Ising model on the lattice of corner-sharing octahedra, with J₁, J₂, J₂′, J₄ and J₄′

The infinite lattice of corner-sharing octahedra consists of the integer points (x, y, z) with exactly one odd coordinate, with metric R² = x² + y² + z². Each site has a spin σ = ±1, and H = Σ J σᵢσⱼ, counting each pair once, with couplings labelled by symmetry class.

class | R² | example | pairs per site
1 | 2 | (1,0,0) to (0,1,0) | 4
2 | 4 | (0,1,0) to (2,1,0), ends share 2 class-1 neighbours | 2
2′ | 4 | (−1,0,0) to (1,0,0), ends share 4 class-1 neighbours | 1
4 | 8 | (−1,0,0) to (1,2,0), a site at its midpoint | 4
4′ | 8 | (0,0,1) to (2,2,1), no site at its midpoint | 2

Bound the ground-state energy per site, E₀, for (J₁, J₂, J₂′, J₄, J₄′) = (4, 1, 2, −1, 1), (4, −1, 1, −1, 2), (3, 1, 1, 1, −1), (−3, 1, −3, 2, 3) and (5, 3, 1, 1, 1).

With spatial averages C = ⟨σᵢσⱼ⟩, the energy per site is E = 4J₁C₁ + 2J₂C₂ + J₂′C₂′ + 4J₄C₄ + 2J₄′C₄′. An inequality that holds in every state of a small cluster can be averaged over all the cluster's symmetry images. That makes it a linear constraint on these moments in any configuration, periodic or not. Below, a, b, c, … are the values on a cluster's sites, in order, and brackets give the classes of their pairs. Each step adds a constraint that the last optimum violates, and minimizes E again. The steps were picked from a wider search, with the final certificate known.

For (4, 1, 2, −1, 1), E = 16C₁ + 2C₂ + 2C₂′ − 4C₄ + 2C₄′. Term by term, E ≥ −26 at the moments (C₁, C₂, C₂′, C₄, C₄′) = (−1, −1, −1, 1, −1).
On the equilateral triangle a (1,0,0), b (0,1,0), c (0,0,1) [all pairs in class 1], ⟨(a+b+c)²⟩ = 3 + 6C₁ ≥ 1, as the sum is odd, so L₁ = 1 + 3C₁ ≥ 0. It was −2 at the last optimum; now linear programming gives E ≥ −46/3 at (−1/3, −1, −1, 1, −1).
On the equilateral triangle a (−1,0,0), b (1,2,0), c (1,0,2) [ab, ac in class 4; bc in 4′], (b+c−a)² ≥ 1 gives L₂ = 1 − 2C₄ + C₄′ ≥ 0. It was −2; now E ≥ −34/3 at (−1/3, −1, −1, 1, 1).
On (1,0,0), (0,1,0), (2,1,0) [ab, ac in 1; bc in 2], (a+b+c)² ≥ 1 gives L₃ = 1 + 2C₁ + C₂ ≥ 0. It was −2/3; now E ≥ −10 at (−1/3, −1/3, −1, 1, 1).
On (−1,0,0), (1,0,0), (0,1,0) [ac, bc in 1; ab in 2′], (a+b+c)² ≥ 1 gives L₄ = 1 + 2C₁ + C₂′ ≥ 0. It was −2/3; now E ≥ −26/3 at (−1/3, −1/3, −1/3, 1, 1).
On a (0,−1,0), b (−1,0,0), c (1,0,0), d (0,1,0), e (0,0,1) [ab, ac, ae, bd, be, cd, ce, de in 1; ad, bc in 2′], ⟨(a+b+c+d+e)²⟩ = 5 + 16C₁ + 4C₂′ ≥ 1, so L₅ = 1 + 4C₁ + C₂′ ≥ 0. It was −2/3; now E ≥ −22/3 at (−1/3, −1/3, 1/3, 1, 1).
The certificate is E + 22/3 = (4/3)L₁ + 2L₂ + 2L₃ + 2L₅, in which no term is negative. From above, a search of periodic cells suggests σ = −1 only at (0,1,0), (1,2,0), (0,0,1), (1,2,2), (0,3,2), (0,0,3), with periods (2,0,2), (2,0,−2), (0,4,0) (12-site cell). Per cell 32 of 48, 16 of 24, 4 of 12, 16 of 48 and 16 of 24 pairs are antiparallel, and the moments are (−1/3, −1/3, 1/3, 1/3, −1/3), so E₀ = −22/3.
Relative to the ordering energy (a uniformly random configuration’s energy minus this one’s), 22/3, the gap went 255%, 109%, 55%, 36%, 18%, 0, and dropping one constraint reopens it to 9.1% (L₁), 55% (L₂), 18% (L₃) or 18% (L₅). The simpler choice of σ = −1 only where x + y − z ≡ 1 mod 4 (6-site cell) has moments (0, −1, −1, 1, 1), so the certificate's nonzero term is L₁ = 1, and it lies (4/3)·1 = 4/3 above the lower bound.

For (4, −1, 1, −1, 2), E = 16C₁ − 2C₂ + C₂′ − 4C₄ + 4C₄′. With L₁ to L₅, E ≥ −11 at (−1/3, 1, 1/3, 0, −1).
On (1,0,0), (1,2,0), (1,0,2) [ab, ac in 2; bc in 4′], (b+c−a)² ≥ 1 gives L₆ = 1 − 2C₂ + C₄′ ≥ 0. It was −2; now E ≥ −9 at (−1/3, 0, 1/3, 0, −1).
The certificate is E + 9 = 4L₁ + 2L₂ + L₅ + L₆ + (1 + C₄′). Take σ = −1 only at (0,1,0), (0,3,0), (0,0,1), (1,0,2), (1,2,2), (0,2,3), with periods (2,0,0), (0,4,0), (0,0,4) (12-site cell). Per cell 32 of 48, 12 of 24, 4 of 12, 24 of 48 and 24 of 24 pairs are antiparallel, which matches the optimum, so E₀ = −9.
Relative to the ordering energy, 9, the gap went 22%, 0, and dropping one constraint reopens it to 22% (L₁), 44% (L₂), 7.4% (L₅) or 22% (L₆). For general couplings the multipliers are (4J₁ − 4J₂′)/3 on L₁, −2J₄ on L₂, J₂′ on L₅, −J₂ on L₆ and J₂ + 2J₄ + 2J₄′ on (1 + C₄′). Varying J₂′ alone, the proof holds for 0 ≤ J₂′ ≤ 4. Below 0 the structure is beaten by σ = −1 only at (0,1,0), (0,3,0), (0,0,1), (1,0,2), (1,2,2), (0,0,3), with periods (2,0,0), (0,4,0), (0,0,4) (12-site cell), with moments (−1/3, 0, 1, 0, −1).

For (3, 1, 1, 1, −1), E = 12C₁ + 2C₂ + C₂′ + 4C₄ − 2C₄′. With L₁ to L₆, E ≥ −31/3 at (−1/3, −1/3, 1/3, −1, 1).
On (0,−1,0), (1,0,0), (2,1,0) [ab, bc in 1; ac in 4], (a+b+c)² ≥ 1 gives L₇ = 1 + 2C₁ + C₄ ≥ 0. It was −2/3; now E ≥ −9 at (0, −1, −1, −1, 1).
On (−1,0,0), (1,0,0), (1,2,0) [bc in 2; ab in 2′; ac in 4], (a+b+c)² ≥ 1 gives L₈ = 1 + C₂ + C₂′ + C₄ ≥ 0. It was −2; now E ≥ −8 at (−1/4, −1/2, 0, −1/2, 1).
On the centred square a (0,−1,0), b (2,−1,0), c (1,0,0), d (0,1,0), e (2,1,0) [ac, bc, cd, ce in 1; ab, de in 2; ad, be in 2′; ae, bd in 4], ⟨(a+b+c+d+e)²⟩ = 5 + 8C₁ + 4C₂ + 4C₂′ + 4C₄ ≥ 1, so L₉ = 1 + 2C₁ + C₂ + C₂′ + C₄ ≥ 0. It was −1/2; now E ≥ −23/3 at (−1/3, −1/3, 1/3, −1/3, 1).
On a (1,0,0), b (0,1,0), c (2,1,0), d (0,0,1), e (0,2,1), f (2,1,2) [ab, ac, ad, bd, be in 1; bc, cf, de in 2; ae, af, cd, ce, df, ef in a further class 3, with R² = 6; bf in 4′], ⟨(a+2b+c+d+e−f)²⟩ = 9 + 16C₁ + 4C₂ − 4C₄′ ≥ 1, so L₁₀ = 2 + 4C₁ + C₂ − C₄′ ≥ 0. It was −2/3; now E ≥ −7 at (−1/4, 0, 0, −1/2, 1).
The certificate is E + 7 = 3L₇ + L₉ + L₁₀ + (1 − C₄′). Take σ = −1 only at (1,0,0), (3,0,0), (0,1,0), (0,3,0), (0,0,1), (0,0,3), with periods (2,2,2), (2,−2,2), (−2,2,2) (12-site cell). Per cell 24 of 48, 24 of 24, 0 of 12, 48 of 48 and 0 of 24 pairs are antiparallel, and the moments are (0, −1, 1, −1, 1), so E₀ = −7.
Relative to the ordering energy, 7, the gap went 48%, 29%, 14%, 9.5%, 0, and dropping one constraint reopens it to 29% (L₇), 5.7% (L₉) or 9.5% (L₁₀). The simpler choice of σ = −1 only where 2x + z ≡ 0, 3 mod 4 (6-site cell) has moments (−1/3, 1/3, 1/3, −1/3, −1/3), so the certificate's nonzero terms are L₉ = 2/3, L₁₀ = 4/3 and 1 − C₄′ = 4/3, and it lies 2/3 + 4/3 + 4/3 = 10/3 above the lower bound.

For (−3, 1, −3, 2, 3), E = −12C₁ + 2C₂ − 3C₂′ + 8C₄ + 6C₄′. With L₁ to L₁₀, E ≥ −31 at (1, −1, 1, −1, −1).
On the sites of L₇, (a−b+c)² ≥ 1 gives L₁₁ = 1 − 2C₁ + C₄ ≥ 0. It was −2; now E ≥ −19 at (0, −1, 1, −1, −1).
On the sites of L₂, (a+b+c)² ≥ 1 gives L₁₂ = 1 + 2C₄ + C₄′ ≥ 0. It was −2; now E ≥ −17 at (1/2, −1, 1, 0, −1).
On the sites of L₆, (a+b+c)² ≥ 1 gives L₁₃ = 1 + 2C₂ + C₄′ ≥ 0. It was −2; now E ≥ −15 at (1/2, 0, 1, 0, −1).
On a (0,2,1), b (0,1,0), c (1,0,0), d (2,0,1) [ab, bc, cd in 1; da in 4′], one of a = b, b = c, c = d, d ≠ a must fail. Their failure rates obey 3(1 − C₁)/2 + (1 + C₄′)/2 ≥ 1, or L₁₄ = 2 − 3C₁ + C₄′ ≥ 0. It was −1/2; now E ≥ −97/7 at (3/7, −1/7, 1, −1/7, −5/7).
On (1,0,0), (2,1,0), (0,0,1) [ab, ac in 1; bc in 3], (b+c−a)² ≥ 1 gives 1 − 2C₁ + C₃ ≥ 0. On a (1,0,0), b (2,1,0), c (1,2,0), d (0,0,1), e (1,0,2) [ab, ad, bc, de in 1; ac, ae in 2; bd, be, cd in 3; ce in 4′], ⟨(a−b+c−d+e)²⟩ = 5 − 8C₁ + 4C₂ + 2C₄′ − 2C₃ ≥ 1, so 2 − 4C₁ + 2C₂ + C₄′ − C₃ ≥ 0. Adding these two cancels C₃ and leaves L₁₅ = 3 − 6C₁ + 2C₂ + C₄′ ≥ 0. It was −4/7; now E ≥ −93/7 at (3/7, 1/7, 1, −1/7, −5/7).
On the sites of L₈, (a−b+c)² ≥ 1 gives L₁₆ = 1 − C₂ − C₂′ + C₄ ≥ 0. It was −2/7; now E ≥ −13 at (1/3, 0, 1, 0, −1).
The certificate is E + 13 = (7/2)L₁₂ + L₁₄ + (3/2)L₁₅ + L₁₆ + 2(1 − C₂′). Take σ = −1 only at (1,0,0), (0,1,0), (1,2,0), (0,3,0), (0,0,1), (0,0,3), with periods (2,0,0), (0,4,0), (0,0,4) (12-site cell). Per cell 16 of 48, 12 of 24, 0 of 12, 24 of 48 and 24 of 24 pairs are antiparallel, which matches the optimum, so E₀ = −13.
Relative to the ordering energy, 13, the gap went 138%, 46%, 31%, 15%, 6.6%, 2.2%, 0, and dropping one constraint reopens it to 13% (L₁₂), 6.6% (L₁₅) or 2.2% (L₁₆). Dropping just L₁₄ costs nothing. As C₄ = (1/4)L₁₂ − (1/2)L₁₄ + (1/4)L₁₅ + (1/2)L₁₆ − (1/2)(1 − C₂′), any configuration within ε of E₀ has −(1/2)ε ≤ C₄ ≤ (1/2)ε.

For (5, 3, 1, 1, 1), E = 20C₁ + 6C₂ + C₂′ + 4C₄ + 2C₄′. With L₁ to L₁₆, E ≥ −31/3 at (−1/3, −1/3, 1/3, −1/3, −1/3).
On a (−1,0,0), b (1,0,0), c (0,1,0), d (2,1,0), e (1,2,0) [ac, bc, bd, ce, de in 1; be, cd in 2; ab in 2′; ae in 4; ad in a further class 5, with R² = 10], ⟨(a+b+c+d+e)²⟩ = 5 + 10C₁ + 4C₂ + 2C₂′ + 2C₄ + 2C₅ ≥ 1, so 2 + 5C₁ + 2C₂ + C₂′ + C₄ + C₅ ≥ 0. On a (0,0,−1), b (0,−1,0), c (1,0,0), d (3,0,0), e (0,1,0), f (0,0,1) [ab, ac, ae, bc, bf, ce, cf, ef in 1; af, be, cd in 2′; ad, bd, de, df in 5], ⟨(a+b+2c−d+e+f)²⟩ = 9 + 24C₁ − 8C₅ ≥ 1, so 1 + 3C₁ − C₅ ≥ 0. Adding these two cancels C₅ and leaves L₁₇ = 3 + 8C₁ + 2C₂ + C₂′ + C₄ ≥ 0. It was −1/3; now E ≥ −10 at (−1/3, −1/3, 2/3, −1/3, −1/3).
The certificate is E + 10 = 2L₁ + 3L₃ + (3/2)L₁₂ + (1/2)L₁₃ + L₁₇. Take σ = −1 only at (1,0,−2), (0,1,−2), (0,1,0), (1,2,0), (0,3,0), (0,0,1), (2,0,1), (2,1,2), (1,2,2), (0,0,3), (0,2,3), (1,0,4), with periods (4,0,0), (0,4,0), (2,2,4) (24-site cell). Per cell 64 of 96, 32 of 48, 4 of 24, 64 of 96 and 32 of 48 pairs are antiparallel, which matches the optimum, so E₀ = −10.
Relative to the ordering energy, 10, the gap went 3.3%, 0, and dropping one constraint reopens it to 10% (L₁), 3.3% (L₁₃) or 3.3% (L₁₇). Dropping just L₃ or L₁₂ costs nothing. For general couplings the multipliers are (4J₁ − 4J₂ − 2J₂′ − 8J₄ + 8J₄′)/3 on L₁, 2J₂ − 3J₂′ + 4J₄ − 4J₄′ on L₃, (4J₄ − J₂′)/2 on L₁₂, (J₂′ − 4J₄ + 4J₄′)/2 on L₁₃ and J₂′ on L₁₇. Varying J₄ alone, the proof holds for 1/4 ≤ J₄ ≤ 5/4.

The searches whose results were kept took 0.8 s.